The hyperfine ground state of an organic radical with 13 nuclei

A spin 1/2, S₁, has H = Σ A S₁·I (model values, MHz) with 6 × ¹H (I = 1/2, A = 24), 1 × ¹H (I = 1/2, A = 20), 2 × ¹⁴N (I = 1, A = 5), 3 × ²H (I = 1, A = −2) and 1 × ²H (I = 1, A = −6). Bound the lowest energy E₀.

Bounds are rounded outwards (lower ones down, upper ones up), term by term in the sums for δ. Errors come from the printed bounds.

E₀ is at least the sum of the minima of H's parts, and for spins a ≤ b a dot product lies between −a(b+1) and ab. Nucleus by nucleus, E₀ ≥ −6×24×(1/2)×(1/2 + 1) − 20×(1/2)×(1/2 + 1) − 2×5×(1/2)×(1 + 1) − 3×2×(1/2)×1 − 6×(1/2)×1 = −139.

Call the groups' total spins S₂ to S₆. A star of bonds has no sign problem, so by Perron–Frobenius the ground state has each at its largest size, K = 6×1/2 = 3 for S₂, 1/2 for S₃, 2×1 = 2 for S₄, 3×1 = 3 for S₅ and 1 for S₆. Lieb–Mattis gives its total spin, S = |3 + 1/2 + 2 − 3 − 1 − 1/2| = 1. The collinear state gives E₀ ≤ −(1/2)×(24×3 + 20×1/2 + 5×2 + 2×3 + 6×1) = −52, and group by group E₀ ≥ −24×(1/2)×(3 + 1) − 20×(1/2)×(1/2 + 1) − 5×(1/2)×(2 + 1) − 2×(1/2)×3 − 6×(1/2)×1 = −76.5.

Slice the couplings into nested layers, each with one coupling to a sum of spins S(…):
  4 S₁·S₂ ≥ −4×(1/2)×(3 + 1) = −8
  15 S₁·S(2,3) ≥ −15×(1/2)×(7/2 + 1) = −33.75
  5 S₁·S(2,3,4) ≥ −5×(1/2)×(11/2 + 1) = −16.25
  −2 S₁·S₅ ≥ −2×(1/2)×3 = −3
  −6 S₁·S₆ ≥ −6×(1/2)×1 = −3
So E₀ ≥ −64.

The negative couplings give at least −6, and the positive ones can be treated better. For spin 1/2 and A > 0 the ground state has every group up and the central spin down, mixed with single flip-flops. Its energy is −ΣAK/2 − δ, where the secular equation reads δ = Σ A²K/(2ΣAK + 2δ − A). Here 2ΣAK = 184 and A²K = 24²×3 = 1728, 20²×1/2 = 200, 5²×2 = 50. The right side falls with δ, so upper and lower bounds alternate, starting from half the largest A:
  δ ≤ 12 gives δ ≥ 1728/184 + 200/188 + 50/203 ≥ 9.39 + 1.06 + 0.24 = 10.69
  δ ≥ 10.69 gives δ ≤ 1728/181.38 + 200/185.38 + 50/200.38 ≤ 9.53 + 1.08 + 0.25 = 10.86
  δ ≤ 10.86 gives δ ≥ 1728/181.72 + 200/185.72 + 50/200.72 ≥ 9.509 + 1.076 + 0.249 = 10.834
  δ ≥ 10.834 gives δ ≤ 1728/181.668 + 200/185.668 + 50/200.668 ≤ 9.512 + 1.078 + 0.25 = 10.84
So E₀ ≥ −6 − (184/4 + 10.84) = −62.84.

From above, couple spins of sizes a and b to c (a ⊗ b → c), step by step. In a coupled state Sᵢ acts as gᵢS(X) (projection theorem), with g = 1 at first. Joining X to Y adds the energy G times the product S(X)·S(Y), where G = Σ A gᵢgⱼ over the bonds between them:
  Align S(2,3) to 7/2: g = 1/7 for spin 1/2 and 6/7 for spin 3.
  Align S(5,6) to 4: g = 1/4 for spin 1 and 3/4 for spin 3.
  S₁ with S(2,3), 1/2 ⊗ 7/2 → 3: product (12 − 0.75 − 15.75)/2 = −2.25, G = 24×(6/7) + 20×(1/7) = 164/7, energy −369/7; g scales by (0.75 − 2.25)/12 = −1/8 and 9/8.
  S(1,2,3) with S₄, 3 ⊗ 2 → 5: product (30 − 12 − 6)/2 = 6, G = 5×(−1/8) = −0.625, energy −3.75; g scales by (12 + 6)/30 = 3/5 and 2/5.
  S(1,2,3,4) with S(5,6), 5 ⊗ 4 → 1: product (2 − 30 − 20)/2 = −24, G = −2×(−3/40)×(3/4) − 6×(−3/40)×(1/4) = 0.225, energy −5.4.
So E₀ ≤ −369/7 − 3.75 − 5.4 = −8661/140, with S = 1.

Diagonalizing 322 states certifies −62.587 ≤ E₀ ≤ −62.586 MHz. Measured from the upper end, and relative to the 10.586 that it gains below the collinear state, the errors are 722% for nuclei, 131% for groups, 13% for layers, 2.4% for δ and 6.8% for the coupled state. At total Sᶻ = 1, ⟨Sᶻ⟩ ≈ −0.231 for S₁, 1.667 for S₂, 0.282 for S₃, 1.268 for S₄, −1.494 for S₅ and −0.492 for S₆.